Building a superpotential for the hyperbolic screened Coulomb potential, one function at a time

In the continuum in three dimensions, H = −½∇² + V(r) in atomic units, with V(r) = −0.02/sinh(0.02r). Bound the lowest level E with ℓ = 0 and with ℓ = 1 by factorizing H. Errors are relative to the binding energy.

Bounds are rounded outwards (lower ones down, upper ones up); bounds on L may have an extra margin. Errors come from the printed numbers, unless stated otherwise; those marked "under" are worst cases, rounded up.

For ℓ = 0 and any φ(r), let A = d/dr − 1/r + φ. On reduced radial functions H = ½A†A + L, where L = V + ½(φ′ + 2φ/r − φ²), so E ≥ inf L (Barta), as A†A ≥ 0. If the solution of Au = 0 has a finite norm and energy, it gives the upper bound ⟨L⟩. Maximizing inf L is a convex problem. Of 27 candidate terms, each step adds the one that does best and can be rounded and proved in interval arithmetic, with near ties going to the shorter formula. A few of the others, picked by rank, are compared with it, using unrounded and uncertified optima. The tables give each step's bounds, L at a few radii, and the time to round and prove the lower bound. Errors are measured from the middle of the node count's interval.

1. Alone, a constant leaves an error of 0.022%. Using 1/(5 + r) instead would make it 850 times as large, and using e^(−0.2r) instead would make it 1000 times as large. With φ = 1, L = 1/r − 0.5 − 0.02/sinh(0.02r) ≥ −0.50001, tightest at r = 0 and ∞. Here u = r exp(−r).
2. Adding 1/(5 + r) removes 60% of the error. That gain would be 97% as large with e^(−0.2r), 29% with 1/r and under 1% with r e^(−r). With φ = 0.99994 + 0.0007/(5 + r), L = 0.99994/r − 0.4999400018 − 0.02/sinh(0.02r) + 0.0007/(r(5 + r)) − 0.000699958/(5 + r) − 0.000350245/(5 + r)² ≥ −0.499944, tightest at r ≈ 0.92 and ∞. Here u = r (5 + r)^(−0.0007) exp(−0.99994r).
3. Adding r/(25 + r²) removes 90% of the error. That gain would be 98% as large with r e^(−0.04r²), 81% with e^(−0.2r) and under 1% with 1/r. With φ = 0.9997 + 0.00151/(5 + r) + 0.0029r/(25 + r²), L = 0.9997/r − 0.499700045 − 0.02/sinh(0.02r) + 0.00151/(r(5 + r)) − 0.001509547/(5 + r) + 0.00435/(25 + r²) − 0.00289913r/(25 + r²) − 0.00075614005/(5 + r)² − 0.000004379r/((5 + r)(25 + r²)) − 0.002904205r²/(25 + r²)² ≥ −0.4999044, tightest at r ≈ 1.7.

A validated node count gives −0.499900031 < E < −0.499900029.
step | lower | error | upper | error | L(0.2) | L(0.66) | L(1.3) | L(2.4) | L(5) | time
1 | −0.50001 | 0.022% | −0.4999000233 | 1.3×10⁻⁶% | −0.49999 | −0.49996 | −0.49991 | −0.49984 | −0.49967 | 20 ms
2 | −0.499944 | 0.0088% | −0.4999000261 | under 1×10⁻⁶% | −0.499701 | −0.499934 | −0.499934 | −0.499867 | −0.499679 | 60 ms
3 | −0.4999044 | 0.00087% | −0.4999000295 | under 4×10⁻⁷% | −0.4999027 | −0.4999029 | −0.4999036 | −0.4999004 | −0.499787 | 0.1 s

Refitting without one term multiplies the final unrounded error by 910 (a constant), 24 (1/(5 + r)) and 10 (r/(25 + r²)).

For ℓ = 1, L = V + ½(φ′ + 4φ/r − φ²).

1. Alone, a constant leaves an error of 0.27%. Using 1/(20 + r) instead would make it 32 times as large, and using e^(−0.05r) instead would make it 38 times as large. With φ = 0.5, L = 1/r − 0.125 − 0.02/sinh(0.02r) ≥ −0.12501, tightest at r = 0 and ∞. Here u = r² exp(−0.5r).
2. Adding 1/(20 + r) removes 74% of the error. That gain would be 98% as large with e^(−0.05r). With φ = 0.4995 + 0.024/(20 + r), L = 0.999/r − 0.124750125 − 0.02/sinh(0.02r) + 0.048/(r(20 + r)) − 0.011988/(20 + r) − 0.012288/(20 + r)² ≥ −0.124755, tightest at r ≈ 3.9 and ∞. Here u = r² (20 + r)^(−0.024) exp(−0.4995r).
3. Adding r/(400 + r²) removes 95% of the error. That gain would be 99% as large with r e^(−0.0025r²). With φ = 0.496 + 0.0808/(20 + r) + 0.1198r/(400 + r²), L = 0.992/r − 0.123008 − 0.02/sinh(0.02r) + 0.1616/(r(20 + r)) − 0.0400768/(20 + r) + 0.2995/(400 + r²) − 0.0594208r/(400 + r²) − 0.04366432/(20 + r)² − 0.00967984r/((20 + r)(400 + r²)) − 0.12697602r²/(400 + r²)² ≥ −0.1246722, tightest at r ≈ 2.2 and 5.8.

A validated node count gives −0.124667581 < E < −0.124667580.
step | lower | error | upper | error | L(1) | L(2.8) | L(4.7) | L(7.2) | L(10) | time
1 | −0.12501 | 0.27% | −0.12466731 | 0.00022% | −0.12493 | −0.12481 | −0.12469 | −0.12452 | −0.12434 | 20 ms
2 | −0.124755 | 0.070% | −0.124667490 | 0.000073% | −0.123996 | −0.124718 | −0.124742 | −0.124622 | −0.124440 | 50 ms
3 | −0.1246722 | 0.0037% | −0.1246675765 | 3.2×10⁻⁶% | −0.1246568 | −0.1246715 | −0.1246714 | −0.1246695 | −0.1246368 | 90 ms

At step 3 the dual optimum (uncertified), the lowest-energy distribution that these terms can't rule out, puts probabilities 0.242 and 0.758 at r ≈ 2.01 and 5.86. Its ⟨r⟩ ≈ 4.93 and ⟨V⟩ ≈ −0.249 compare with the true 4.99 and −0.250.

These factorizations alone put the excitation energy between 0.3752278 and 0.3752369.